Temple and Lehmann bounds for a sum of two powers in the s wave

In the continuum in three dimensions, H = −∇² + V(r) (ħ = 1, mass ½), with V(r) = r^(2/3) − 15/r^(2/3). Bound the lowest level E with ℓ = 0, using N-term polynomials in r times r e^(−3.5r) or in r² times r e^(−3.5r²) as reduced radial functions. Errors are relative to the kinetic energy.

Bounds are rounded outwards (lower ones down, upper ones up), and Temple's parameter ρ is rounded down. Errors and the gap come from the printed numbers.

Temple's bound, E ≥ ⟨H⟩ − σ²/(ρ − ⟨H⟩) with σ² = ⟨H²⟩ − ⟨H⟩², follows from (H − E)(H − ρ) ≥ 0. It needs a ρ above ⟨H⟩ and no higher than the rest of this sector's spectrum. Interval arithmetic shows V ≥ −4.29 − 9.81/r. That Coulomb potential, a constant plus −b/r with b = 9.81, adds −b²/(2n + 2)² to that constant for n nodes. It therefore has its second level at −4.29 − (9.81/4)² ≈ −10.305, so take ρ = −10.4. For reference, node counting gives −20.081703 < E < −20.081702, with a kinetic energy near 10.6. The tables give the N-term Ritz upper bound, that state's variance and Temple bound, and Lehmann's lower bound. Brackets give errors from the middle of the node count's interval.

For u = r e^(−3.5r), Hu/u = 7/r − 15/r^(2/3) − 12.25 + r^(2/3). ⟨1/r⟩ = 7/2 = 3.5, ⟨1/r^(2/3)⟩ ≈ 2.1784567 and ⟨r^(2/3)⟩ ≈ 0.54821893, so ⟨H⟩ ≈ −19.87863. The square is 49/r² − 210/r^(5/3) + 225/r^(4/3) − 171.5/r + 367.5/r^(2/3) + 14/r^(1/3) + 120.0625 − 24.5r^(2/3) + r^(4/3), so ⟨H²⟩ ≈ 1200.5000 − 2401.7485 + 1359.9256 − 600.2500 + 800.5828 + 20.1470 + 120.0625 − 13.4314 + 0.3458 ≈ 486.134 and σ² ≈ 90.974. Temple subtracts 90.974/9.4786 ≈ 9.598.
With u normalized and ru added, the matrices of 1, H and H² are S ≈ [[1, 0.428571], [0.428571, 0.244898]], H ≈ [[−19.8786, −8.85512], [−8.85512, −3.99536]] and G ≈ [[486.134, 129.314], [129.314, 106.873]]. From the unrounded entries, Ritz's equation is λ² + 20.8004λ + 16.4823 ≈ 0. Lehmann's bound, the best Temple bound in the span, is the root below ρ of det(G − ρH − λ(H − ρS)), here λ² − 124.073λ − 3004.56 ≈ 0.
N | Ritz | its σ² | its Temple bound | Lehmann
1 | −19.87 (2.0%) | 91.0 | −29.5 (89%) | −29.5 (89%)
2 | −19.97 (1.1%) | 46.4 | −24.9 (45%) | −20.75 (6.3%)
3 | −20.066 (0.15%) | 14.8 | −21.6 (14%) | −20.50 (3.9%)
4 | −20.0788 (0.027%) | 6.91 | −20.80 (6.8%) | −20.32 (2.2%)
6 | −20.08117 (0.0050%) | 3.26 | −20.42 (3.2%) | −20.21 (1.2%)
8 | −20.08151 (0.0018%) | 2.02 | −20.30 (2.1%) | −20.160 (0.74%)
At N = 8 (0.3 s), the Ritz state's innermost 1% of probability carries 99% of σ², and its outermost 1% carries under 1%. The node count's ρ = −8.7 would take Lehmann's bound to −20.138 (0.53%).

For u = r e^(−3.5r²), Hu/u = −15/r^(2/3) + 21 + r^(2/3) − 49r². ⟨1/r^(2/3)⟩ ≈ 2.002493, ⟨r^(2/3)⟩ ≈ 0.5548639 and ⟨r²⟩ = 3/14 ≈ 0.2142857, so ⟨H⟩ ≈ −18.98253. The square is 225/r^(4/3) − 630/r^(2/3) + 411 + 42r^(2/3) + 1471r^(4/3) − 2058r² − 98r^(8/3) + 2401r⁴, so ⟨H²⟩ ≈ 1048.6928 − 1261.5706 + 411.0000 + 23.3043 + 490.9445 − 441.0000 − 14.2415 + 183.7500 ≈ 440.8795 and σ² ≈ 80.543. Temple subtracts 80.543/8.5825 ≈ 9.385.
Adding r²u gives S ≈ [[1, 0.214286], [0.214286, 0.0765306]], H ≈ [[−18.9825, −4.11091], [−4.11091, −0.901442]] and G ≈ [[440.879, 88.1168], [88.1168, 22.2902]]. From the unrounded entries, Ritz's equation is λ² + 19.3507λ + 6.92725 ≈ 0. Lehmann's is λ² + 12.9827λ − 411.944 ≈ 0.
N | Ritz | its σ² | its Temple bound | Lehmann
1 | −18.9 (11%) | 80.5 | −28.4 (78%) | −28.4 (78%)
2 | −18.9 (11%) | 79.4 | −28.3 (78%) | −27.9 (74%)
3 | −19.73 (3.3%) | 57.7 | −26.0 (56%) | −24.5 (42%)
4 | −19.76 (3.0%) | 57.0 | −25.9 (55%) | −24.5 (42%)
6 | −19.92 (1.5%) | 46.6 | −24.9 (45%) | −23.4 (31%)
8 | −19.986 (0.90%) | 39.9 | −24.2 (39%) | −22.8 (26%)
At N = 8 (0.1 s), the Ritz state's innermost 1% of probability carries 72% of σ², and its outermost 1% carries 1%.

With ρ = −10.4, the tables give at best −20.160 ≤ E ≤ −20.08151, a gap of 0.74%.